Ising three-leg ladder, with J₁, J₂, J₃, J₄, J₅, J₆ and h

Each cell of an infinite three-leg ladder has spins a, b and c, each ±1. A prime marks a spin of the previous cell. The energy is the sum over cells of w = J₁(ab + bc) + J₂(aa′ + cc′) + J₃bb′ + J₄ac + J₅(aba′b′ + bcb′c′) + J₆(ac′ + ca′) − h(a + b + c). Bound the least energy per cell, E₀, over all sequences, for (J₁, J₂, J₃, J₄, J₅, J₆, h) = (1, 3, −2, −1, 1, 2, 6), (2, 3, 7, 5, 7, 4, 2) and (3, 3, 3, 2, −2, 2, 1).

A sequence is a walk v → v′ on 8 states, the last cell, and w(x) is the cost of appending x. For any function u, u(v′) − u(v) telescopes, so E₀ ≥ min [w + u(v′) − u(v)] over all steps. Any cycle's mean cost is an upper bound, and the best u reaches the minimum mean cycle.

For (1, 3, −2, −1, 1, 2, 6), no step is cheaper than appending +++ to −+−, so E₀ ≥ 2 − 6 − 2 − 1 − 2 − 4 − 18 = −31. Howard's policy iteration chooses one step p from each state, at first the cheapest. It keeps the best cycle, reroutes the states that miss it, and solves u(v) = w − (cycle mean) + u(v′) along p. The next round takes the steps of least w + u(v′). The table gives each round's p, after rerouting, and its u.

v | w(+++) | w(++−) | w(+−+) | w(+−−) | w(−++) | w(−+−) | w(−−+) | w(−−−) | p₁ | u₁ | p₂ | u₂
+++ | −7 | −7 | 1 | 9 | −7 | −11 | 9 | 13 | −+− | 0 | −+− | 0
++− | −19 | −3 | −7 | 9 | −11 | 1 | 9 | 21 | +++ | 2 | +++ | 2
+−+ | −7 | −3 | 1 | 5 | −3 | −3 | 5 | 5 | +++ | 14 | −+− | 8
+−− | −15 | −3 | −11 | 9 | −3 | 5 | 1 | 17 | +++ | 6 | +++ | 6
−++ | −19 | −11 | −7 | 9 | −3 | 1 | 9 | 21 | +++ | 2 | +++ | 2
−+− | −31 | −7 | −15 | 9 | −7 | 13 | 9 | 29 | +++ | −10 | +++ | −10
−−+ | −15 | −3 | −11 | 1 | −3 | 5 | 9 | 17 | +++ | 6 | +++ | 6
−−− | −23 | −3 | −23 | 5 | −3 | 13 | 5 | 29 | +++ | −2 | +++ | −2

Gaps are relative to the full range of the energy per cell, from the minimum to the maximum mean cycle, 50.
Round 1: repeating (−+− +++) gives E₀ ≤ −21. The worst step, +−+ → −+−, gives E₀ ≥ −3 − 10 − 14 = −27, a gap of 12%.
Round 2: repeating (−+− +++) gives E₀ ≤ −21. Take u = u₂. Then no excess Δ = w + u(v′) − u(v) + 21 is negative:

v | u | Δ(+++) | Δ(++−) | Δ(+−+) | Δ(+−−) | Δ(−++) | Δ(−+−) | Δ(−−+) | Δ(−−−)
+++ | 0 | 14 | 16 | 30 | 36 | 16 | 0 | 36 | 32
++− | 2 | 0 | 18 | 20 | 34 | 10 | 10 | 34 | 38
+−+ | 8 | 6 | 12 | 22 | 24 | 12 | 0 | 24 | 16
+−− | 6 | 0 | 14 | 12 | 30 | 14 | 10 | 22 | 30
−++ | 2 | 0 | 10 | 20 | 34 | 18 | 10 | 34 | 38
−+− | −10 | 0 | 26 | 24 | 46 | 26 | 34 | 46 | 58
−−+ | 6 | 0 | 14 | 12 | 22 | 14 | 10 | 30 | 30
−−− | −2 | 0 | 22 | 8 | 34 | 22 | 26 | 34 | 50

Δ vanishes along −+− → +++ → −+−, which repeats (+++ −+−), so E₀ = J₃ + J₄ − 2J₂ − 2J₅ − 2J₆ − h = −21. No other cycle ties. A cheapest fault, …(+++ −+−) +++ +++ −+− (+++ −+−)…, pays 14 on +++ → +++. Now vary h ≥ 0 alone. As E₀ is concave, certificates at the crossings and limits (not shown) prove the whole table.

a ground state | E₀ | range
(+++ −+−) | −15 − h | 0 ≤ h ≤ 13
(+++) | 11 − 3h | h ≥ 13

For (2, 3, 7, 5, 7, 4, 2), no step is cheaper than appending ++− to +−−, so E₀ ≥ 6 − 7 − 5 − 14 − 8 − 2 = −30.

v | w(+++) | w(++−) | w(+−+) | w(+−−) | w(−++) | w(−+−) | w(−−+) | w(−−−) | p₁ | u₁ | p₂ | u₂
+++ | 38 | 0 | −8 | −10 | 0 | −18 | −10 | 8 | +−− | 16 | +−− | 16
++− | 10 | 12 | −8 | −26 | −12 | 10 | 6 | 8 | +−− | 0 | +−− | 0
+−+ | −4 | −14 | 34 | 4 | −14 | −4 | 4 | −6 | ++− | 14 | ++− | 14
+−− | −4 | −30 | 6 | 16 | 2 | −4 | −8 | 22 | ++− | −2 | ++− | −2
−++ | 10 | −12 | −8 | 6 | 12 | 10 | −26 | 8 | ++− | 16 | ++− | 16
−+− | −18 | 0 | −8 | −10 | 0 | 38 | −10 | 8 | +++ | 26 | +−− | 16
−−+ | −4 | 2 | 6 | −8 | −30 | −4 | 16 | 22 | −++ | 14 | −++ | 14
−−− | −4 | −14 | −22 | 4 | −14 | −4 | 4 | 50 | +−+ | 20 | ++− | 14

Gaps are relative to the full range, 78.
Round 1: repeating (+−− ++−) gives E₀ ≤ −28. The worst step, −+− → +−−, gives E₀ ≥ −10 − 2 − 26 = −38, a gap of 13%.
Round 2: repeating (+−− ++−) gives E₀ ≤ −28. Take u = u₂. Then no excess Δ = w + u(v′) − u(v) + 28 is negative:

v | u | Δ(+++) | Δ(++−) | Δ(+−+) | Δ(+−−) | Δ(−++) | Δ(−+−) | Δ(−−+) | Δ(−−−)
+++ | 16 | 66 | 12 | 18 | 0 | 28 | 10 | 16 | 34
++− | 0 | 54 | 40 | 34 | 0 | 32 | 54 | 48 | 50
+−+ | 14 | 26 | 0 | 62 | 16 | 16 | 26 | 32 | 22
+−− | −2 | 42 | 0 | 50 | 44 | 48 | 42 | 36 | 66
−++ | 16 | 38 | 0 | 18 | 16 | 40 | 38 | 0 | 34
−+− | 16 | 10 | 12 | 18 | 0 | 28 | 66 | 16 | 34
−−+ | 14 | 26 | 16 | 34 | 4 | 0 | 26 | 44 | 50
−−− | 14 | 26 | 0 | 6 | 16 | 16 | 26 | 32 | 78

Δ vanishes along +−− → ++− → +−−, which repeats (++− +−−), so E₀ = 2J₂ − J₃ − J₄ − 2J₅ − 2J₆ = −28. The only other such cycle, (−++ −−+), shares no state with it, so there is no residual entropy. Now vary h ≥ 0 alone.

a ground state | E₀ | range
(++− +−−) | −28 | 0 ≤ h ≤ 12
(+++ −+−) | −16 − h | 12 ≤ h ≤ 14
(+++ +−+) | −2 − 2h | 14 ≤ h ≤ 46
(+++) | 44 − 3h | h ≥ 46

For (3, 3, 3, 2, −2, 2, 1), no step is cheaper than appending +−+ to −+−, so E₀ ≥ −6 − 6 − 3 + 2 − 4 − 4 − 1 = −22.

v | w(+++) | w(++−) | w(+−+) | w(+−−) | w(−++) | w(−+−) | w(−−+) | w(−−−) | p₁ | u₁ | p₂ | u₂
+++ | 14 | 0 | 6 | −4 | 0 | −6 | −4 | −6 | −+− | 14 | −+− | 14
++− | 8 | −2 | −8 | 2 | 2 | 0 | −10 | 8 | +−+ | 13 | +−+ | 13
+−+ | 16 | −6 | 4 | 2 | −6 | −20 | 2 | 8 | −+− | 0 | −+− | 0
+−− | 2 | 0 | −2 | 0 | −12 | −6 | 4 | 14 | −++ | 22 | −+− | 14
−++ | 8 | 2 | −8 | −10 | −2 | 0 | 2 | 8 | +−+ | 13 | +−+ | 13
−+− | 2 | 0 | −22 | −4 | 0 | 6 | −4 | 22 | +−+ | −1 | +−+ | −1
−−+ | 2 | −12 | −2 | 4 | 0 | −6 | 0 | 14 | ++− | 22 | −+− | 14
−−− | −12 | −6 | −8 | 2 | −6 | 8 | 2 | 20 | +++ | 23 | +−+ | 13

Gaps are relative to the full range, 41.
Round 1: repeating (−+− +−+) gives E₀ ≤ −21. The worst step, −−− → +−+, gives E₀ ≥ −8 − 23 = −31, a gap of 24%.
Round 2: repeating (−+− +−+) gives E₀ ≤ −21. Take u = u₂. Then no excess Δ = w + u(v′) − u(v) + 21 is negative:

v | u | Δ(+++) | Δ(++−) | Δ(+−+) | Δ(+−−) | Δ(−++) | Δ(−+−) | Δ(−−+) | Δ(−−−)
+++ | 14 | 35 | 20 | 13 | 17 | 20 | 0 | 17 | 14
++− | 13 | 30 | 19 | 0 | 24 | 23 | 7 | 12 | 29
+−+ | 0 | 51 | 28 | 25 | 37 | 28 | 0 | 37 | 42
+−− | 14 | 23 | 20 | 5 | 21 | 8 | 0 | 25 | 34
−++ | 13 | 30 | 23 | 0 | 12 | 19 | 7 | 24 | 29
−+− | −1 | 38 | 35 | 0 | 32 | 35 | 27 | 32 | 57
−−+ | 14 | 23 | 8 | 5 | 25 | 20 | 0 | 21 | 34
−−− | 13 | 10 | 15 | 0 | 24 | 15 | 15 | 24 | 41

Δ vanishes along −+− → +−+ → −+−, which repeats (+−+ −+−), so E₀ = J₄ + 2J₅ − 2J₁ − 2J₂ − J₃ − 2J₆ = −21. No other cycle ties. A cheapest fault, …(+−+ −+−) +−+ +−+ −+− (+−+ −+−)…, pays 25 on +−+ → +−+. Now vary h ≥ 0 alone.

a ground state | E₀ | range
(+−+ −+−) | −21 | 0 ≤ h ≤ 38/3
(+++) | 17 − 3h | h ≥ 38/3